A lower bound worked in full for FSiS, (3e, 3o)

The model geometry is Cs, with these bond lengths in Å: Si–F 1.62; Si–S 1.96. Angle: S–Si–F 126°. H is the Coulomb Hamiltonian of 3 electrons in the 3 natural orbitals of a ²A′ CASSCF/cc-pVDZ solution, with 18 inner orbitals (15 a′, 3 a″) kept full.

Orbitals (Cs labels; main atomic weights):
1 (a″): π(Si–S); S 3p 74%, Si 3p 24%
2 (a′): on Si; Si 3p 41%, Si 3s 37%
3 (a″): π*(Si–S); Si 3p 64%, S 3p 25%

With E_pq = Σ_σ a†_pσ a_qσ, and leaving out the constant energy of the nuclei and inner orbitals, H = Σ h_pq E_pq + ½ Σ (pq|rs)(E_pq E_rs − δ_qr E_ps). The integrals below, rounded to whole millihartrees (mEh), define this finite model, whose lower bounds say nothing about the continuum. Those not related to them by permutation symmetry are zero.
h₁₁ = −1038, h₂₂ = −921, h₃₃ = −764, h₁₃ = −34
(11|11) = 394, (22|22) = 410, (33|33) = 353, (11|22) = 259, (11|33) = 346, (22|33) = 299
(12|12) = 9, (13|13) = 87, (23|23) = 25
(11|13) = 59, (12|23) = −9, (13|22) = −38, (13|33) = 12

Enclose its lowest doublet energy E by a trial state and a certificate short enough to check.

Energy bounds are rounded outwards (lower ones down, upper ones up), and floors on eigenvalues and the certificate's constant are rounded down. Gaps come from the printed energies.

The determinant Φ with occupations |210⟩ has E₀ = 2h₁₁ + h₂₂ + (11|11) + 2(11|22) − (12|12) = −2094. These orthogonal functions have its spin:
E₃₁²Φ/2, with coupling to Φ (13|13) = 87, lies −2h₁₁ + 2h₃₃ − (11|11) + (33|33) − 2(11|22) + 2(22|33) + (12|12) − (23|23) = 571 above it
E₂₁E₃₂Φ, with squared norm 2 and coupling to Φ −h₁₃ − (11|13) + 2(12|23) − (13|22) = −5
On Φ and these, H − E₀ has the lower triangle [0; 87, 571; −5, 69, 456]. The coefficients 1, −0.15, 0.03 give E ≤ −2094 − 13.7631/1.0243 ≤ −2107.43. Full CI, which is numerically exact, gives E ≤ −2107.680, so the correlation energy E₀ − E is 13.680 mEh.

On 3 electrons, H is a sum over pairs of K = (h + h′)/2 + v, where h and h′ act on the pair's two electrons and v is their repulsion. A doublet has on average 1.5 singlet and 1.5 triplet pairs. Each costs at least K's lowest eigenvalue for its spin (the D condition). The normalized pair 11 has 2×(−1038)/2 + 394 = −644.0, and 12 has (−1038 − 921)/2 + 259 ± 9. Here are K's blocks, as rounded lower triangles, each with a floor on its eigenvalues that was proved by exact elimination.
Singlet 11, 13, 22, 33: [−644.0; 59.4, −468.0; 9.0, −12.7, −511.0; 87.0, −7.1, 25.0, −411.0] ≥ −688.7
Singlet 12, 23: [−711.5; −64.0, −518.5] ≥ −730.8
Triplet 12, 23: [−729.5; 46.0, −568.5] ≥ −741.8
Triplet 13: −642.0
So E ≥ −1.5×730.8 − 1.5×741.8 = −2208.9, a gap of 740% of the correlation energy.

Holes give the Q condition. The full shell has the Fock elements F₁₁ = −1038 + 394 + 2×259 − 9 + 2×346 − 87 = 470, F₂₂ = −921 + 410 + 2×259 − 9 + 2×299 − 25 = 571, F₃₃ = −764 + 353 + 2×346 − 87 + 2×299 − 25 = 767 and F₁₃ = −30, and the energy tr(h + F) = −915. Its 3 holes have −F for h and the same repulsion, and form 1.5 singlet and 1.5 triplet pairs.
Singlet 11, 13, 22, 33: [−76.0; 104.7, −185.5; 9.0, −12.7, −161.0; 87.0, 38.2, 25.0, −414.0] ≥ −437.8
Singlet 12, 23: [−252.5; −32.0, −345.0] ≥ −355.0
Triplet 12, 23: [−270.5; 14.0, −395.0] ≥ −396.6
Triplet 13: −359.5
So E ≥ −915 − 1.5×437.8 − 1.5×396.6 = −2166.6, a gap of 431%.

Subtracting squares first does better. Let γ_pq = ⟨E_pq⟩ and Γ_pq,rs = Σ_στ ⟨a†_pσ a†_qτ a_sτ a_rσ⟩ = Γ_qp,sr = Γ_rs,pq in a real state, so that ⟨H⟩ = Σ h_pq γ_pq + ½ Σ (pr|qs) Γ_pq,rs. ‖B‖² is ⟨B†B⟩ summed over any spin components, P†_pq = a†_p↑a†_q↓ + a†_q↑a†_p↓ (one term if p = q), and σ_pq = a†_p σ a_q with Pauli's matrices.
s₁ = ‖P†₂₂ + 0.03P†₁₁‖² = 1.0009 − 0.0009γ₁₁ − γ₂₂ + 0.00045Γ₁₁,₁₁ + 0.5Γ₂₂,₂₂ + 0.03Γ₁₁,₂₂
s₂ = ‖P†₁₃ + 0.84P†₁₁ + 0.13P†₃₃‖² = 2.7225 − 1.7056γ₁₁ − 1.0169γ₃₃ − 1.94γ₁₃ + 0.3528Γ₁₁,₁₁ + Γ₁₃,₁₃ + Γ₁₃,₃₁ + 0.00845Γ₃₃,₃₃ + 1.68Γ₁₁,₁₃ + 0.1092Γ₁₁,₃₃ + 0.26Γ₁₃,₃₃
s₃ = ‖σ₁₃ − 0.27σ₃₃ − 0.15σ₃₁ + 0.06σ₂₂‖² = 0.0675γ₁₁ + 0.0108γ₂₂ + 3.2187γ₃₃ + 0.243γ₁₃ − 2.045Γ₁₃,₁₃ − 1.0225Γ₁₃,₃₁ − 0.0108Γ₂₂,₂₂ + 0.0324Γ₂₃,₂₃ + 0.0648Γ₂₃,₃₂ − 0.2187Γ₃₃,₃₃ + 0.9Γ₁₁,₃₃ − 0.204Γ₁₂,₂₃ − 0.102Γ₁₂,₃₂ + 1.377Γ₁₃,₃₃
s₄ = ‖σ₃₃ + 0.26σ₁₃ − 0.04σ₃₁ + 0.01σ₂₂‖² = 0.0048γ₁₁ + 0.0003γ₂₂ + 3.2028γ₃₃ − 0.24γ₁₃ − 0.1384Γ₁₃,₁₃ − 0.0692Γ₁₃,₃₁ − 0.0003Γ₂₂,₂₂ − 0.02Γ₂₃,₂₃ − 0.04Γ₂₃,₃₂ − 3Γ₃₃,₃₃ + 0.0624Γ₁₁,₃₃ − 0.0088Γ₁₂,₂₃ − 0.0044Γ₁₂,₃₂ − 1.32Γ₁₃,₃₃

In ⟨H⟩ − 161.9s₁ − 112s₂ − 75.9s₃ − 3.2s₄, these coefficients change:
constant: −1.0009×161.9 − 2.7225×112 ≥ −466.97
γ₁₁: −1038 + 0.0009×161.9 + 1.7056×112 − 0.0675×75.9 − 0.0048×3.2 ≈ −851.97
γ₂₂: −921 + 161.9 − 0.0108×75.9 − 0.0003×3.2 ≈ −759.92
γ₃₃: −764 + 1.0169×112 − 3.2187×75.9 − 3.2028×3.2 ≈ −904.66
γ₁₃: −68 + 1.94×112 − 0.243×75.9 + 0.24×3.2 ≈ 131.6
Γ₁₁,₁₁: 197 − 0.00045×161.9 − 0.3528×112 ≈ 157.41
Γ₁₃,₁₃: 346 − 112 + 2.045×75.9 + 0.1384×3.2 ≈ 389.66
Γ₁₃,₃₁: 87 − 112 + 1.0225×75.9 + 0.0692×3.2 ≈ 52.83
Γ₂₂,₂₂: 205 − 0.5×161.9 + 0.0108×75.9 + 0.0003×3.2 ≈ 124.87
Γ₂₃,₂₃: 299 − 0.0324×75.9 + 0.02×3.2 ≈ 296.6
Γ₂₃,₃₂: 25 − 0.0648×75.9 + 0.04×3.2 ≈ 20.21
Γ₃₃,₃₃: 176.5 − 0.00845×112 + 0.2187×75.9 + 3×3.2 ≈ 201.75
Γ₁₁,₁₃: 118 − 1.68×112 = −70.16
Γ₁₁,₂₂: 9 − 0.03×161.9 ≈ 4.14
Γ₁₁,₃₃: 87 − 0.1092×112 − 0.9×75.9 − 0.0624×3.2 ≈ 6.26
Γ₁₂,₂₃: −18 + 0.204×75.9 + 0.0088×3.2 ≈ −2.49
Γ₁₂,₃₂: −76 + 0.102×75.9 + 0.0044×3.2 ≈ −68.24
Γ₁₃,₃₃: 24 − 0.26×112 − 1.377×75.9 + 1.32×3.2 ≈ −105.41
Sharing each, unrounded, among its equal moments gives new integrals, and a new K.
Singlet 11, 13, 22, 33: [−537.14; −3.08, −435.82; 4.14, −12.73, −510.18; 6.26, −28.01, 25.00, −501.15] ≥ −538.24
Singlet 12, 23: [−537.94; −2.47, −515.47] ≥ −538.22
Triplet 12, 23: [−555.94; −0.02, −555.89] ≥ −555.96
Triplet 13: at least −541.49
So E ≥ −466.97 − 1.5×538.24 − 1.5×555.96 = −2108.27, a gap of 4.3%, and with the short trial state −2108.27 ≤ E ≤ −2107.43.

What each square buys, with the weights optimized afresh each time:
square | E ≥ with those up to it | E ≥ with all but it
s₁ | −2166.5 | −2180.1
s₂ | −2119.7 | −2165.8
s₃ | −2109.3 | −2115.7
s₄ | −2108.3 | −2109.3

A semidefinite program over all squares of aa, a†a† and a†a (DQG) certifies −2108.121 (a gap of 3.2%, in 0.01 s). Adding T1 and T2′, the sums of two squares of cubic operators whose three-electron terms cancel, gives −2107.681 (exact but for rounding).